How much charge puts AlH¹³⁺'s 1sσ level at −112.5?

An electron in ℝ³ has H = −½Δ − λ(13/r_A + 1/r_B) in atomic units, with A and B fixed 0.2 apart. 1sσ is the lowest level with axial angular momentum 0. We enclose the coupling λ at which its energy is −112.5.

Bounds are rounded outwards (lower ones down, upper ones up), and the denominator ⟨P·WP⟩ is rounded down. Gaps come from the printed bounds.

Put ξ = (r_A+r_B)/0.2, η = (r_B−r_A)/0.2 and ψ = e^(−1.5ξ)P(ξ,η). Times 2r_Ar_B, the equation becomes LP = λWP, with W = 2.8ξ + 2.4η ≥ 0.4 and
LP = −(ξ²−1)(P_ξξ − 3P_ξ) − 2ξ(P_ξ − 1.5P) − (1−η²)(P_ηη − 2.25P) + 2ηP_η.
L is symmetric for the weight e^(−3ξ), under which ξ and η are independent, with ⟨ξ⟩ = 4/3, ⟨ξ²⟩ = 17/9, ⟨η²⟩ = 1/3, ⟨η⁴⟩ = 1/5, ⟨η⁶⟩ = 1/7, ⟨η⁸⟩ = 1/9, ⟨η¹⁰⟩ = 1/11 and ⟨η¹²⟩ = 1/13.

λ is the lowest eigenvalue of this problem, and Temple's bound needs a floor ρ under the second. The values of 1/λ are the eigenvalues of the attraction relative to −½Δ + 112.5. For one charge Z they are (1/15)Z times 1 (once), 1/2, 1/3, …, from hydrogen's levels at m = 0. By Weyl's inequality, the sum's second is at most A's second plus B's first. So 1/λ₂ ≤ (13/15)(1/2) + (1/15)(1), and ρ = 2 will do. Adding the two top ones already gives λ ≥ 15/14.

L acts as
L(1) = 2.25 + 3ξ − 2.25η²,
L(η) = 4.25η + 3ξη − 2.25η³,
L(η²) = −2 + 8.25η² + 3ξη² − 2.25η⁴,
L(η³) = −6η + 14.25η³ + 3ξη³ − 2.25η⁵,
L(η⁴) = −12η² + 22.25η⁴ + 3ξη⁴ − 2.25η⁶,
so P = 11 + 15η + 11η² + 6η³ + 2η⁴ has LP = 2.75 + 33ξ + 27.75η + 45ξη + 42η² + 33ξη² + 51.75η³ + 18ξη³ + 19.75η⁴ + 6ξη⁴ − 13.5η⁵ − 4.5η⁶ and WP = 30.8ξ + 26.4η + 42ξη + 36η² + 30.8ξη² + 26.4η³ + 16.8ξη³ + 14.4η⁴ + 5.6ξη⁴ + 4.8η⁵.
Then ⟨P·LP⟩/⟨P·WP⟩ ≈ 2129.206/1892.803, the mean, is between 1.12489 and 1.1249, so λ ≤ 1.1249. The residual f = LP − 1.12WP is
2.75 − 1.496ξ − 1.818η − 2.04ξη + 1.68η² − 1.496ξη² + 22.182η³ − 0.816ξη³ + 3.622η⁴ − 0.272ξη⁴ − 18.876η⁵ − 4.5η⁶.
Averaged over η, f² is about 16.178 − 20.155ξ + 6.6131ξ², and its exact coefficients give ⟨f²⟩ ≤ 1.80. The variance is at most ⟨f²/W⟩/⟨P·WP⟩, and W ≥ 0.4 puts that under 1.80/(0.4×1892.803) ≤ 0.00238. Temple's bound, mean − variance/(ρ − mean), is λ ≥ 1.12489 − 0.00238/(2 − 1.1249) ≥ 1.1221.

Goerisch's device recovers what W ≥ 0.4 wastes: for any polynomial w, ⟨f²/W⟩ ≤ 2⟨fw⟩ − ⟨Ww²⟩ + ⟨(f−Ww)²⟩/0.4. From 4.50 at w = 0, the best w of degrees (0,1) in ξ and η gives 3.94 (λ ≥ 1.12251), (1,2) gives 1.94 (λ ≥ 1.12371), (1,4) gives 1.34 (λ ≥ 1.12408), (2,6) gives 0.500 (λ ≥ 1.12458) and (4,8) gives 0.469 (λ ≥ 1.12460).

At w = 0, dropping any term but the 11 from 11 + 15η + 11η² + 6η³ + 2η⁴ leaves only λ ≤ 1.33 without 15η, only λ ≤ 1.19 without 11η², [0.83, 1.14] without 6η³ and [1.085, 1.127] without 2η⁴.

Lehmann's method maximizes Temple's bound over all P of given degrees in ξ and η, still with ρ = 2. The small w has the same degrees as P, and the large w, which the gap refers to, one more in ξ and two more in η. Each row raises whichever degree turns out to help more.
degrees | λ ≥ (small w) | λ ≥ (large w) | λ ≤ | gap/λ | time
(0,0) | none | 0.530 | 1.474 | 84% | 1 ms
(0,1) | 0.660 | 1.072 | 1.184 | 10% | 2 ms
(0,2) | 1.072 | 1.114 | 1.131 | 1.5% | 3 ms
(0,3) | 1.1172 | 1.1231 | 1.1252 | 0.19% | 4 ms
(0,4) | 1.12316 | 1.12458 | 1.12486 | 0.025% | 5 ms
(1,4) | 1.12446 | 1.12468 | 1.12480 | 0.011% | 20 ms
(1,5) | 1.124705 | 1.124767 | 1.124782 | 0.0013% | 20 ms
(2,5) | 1.1247653 | 1.1247759 | 1.1247801 | 0.00037% | 50 ms
(2,6) | 1.1247736 | 1.1247786 | 1.1247799 | 0.00012% | 70 ms

By scaling, charges 13 and 1 at the distance 0.2λ have the energy (−112.5)/λ². By the virial theorem, distance times energy falls as they part, so AlH¹³⁺ at 0.2 has 1sσ above (−112.5)/1.124778 ≥ −100.1.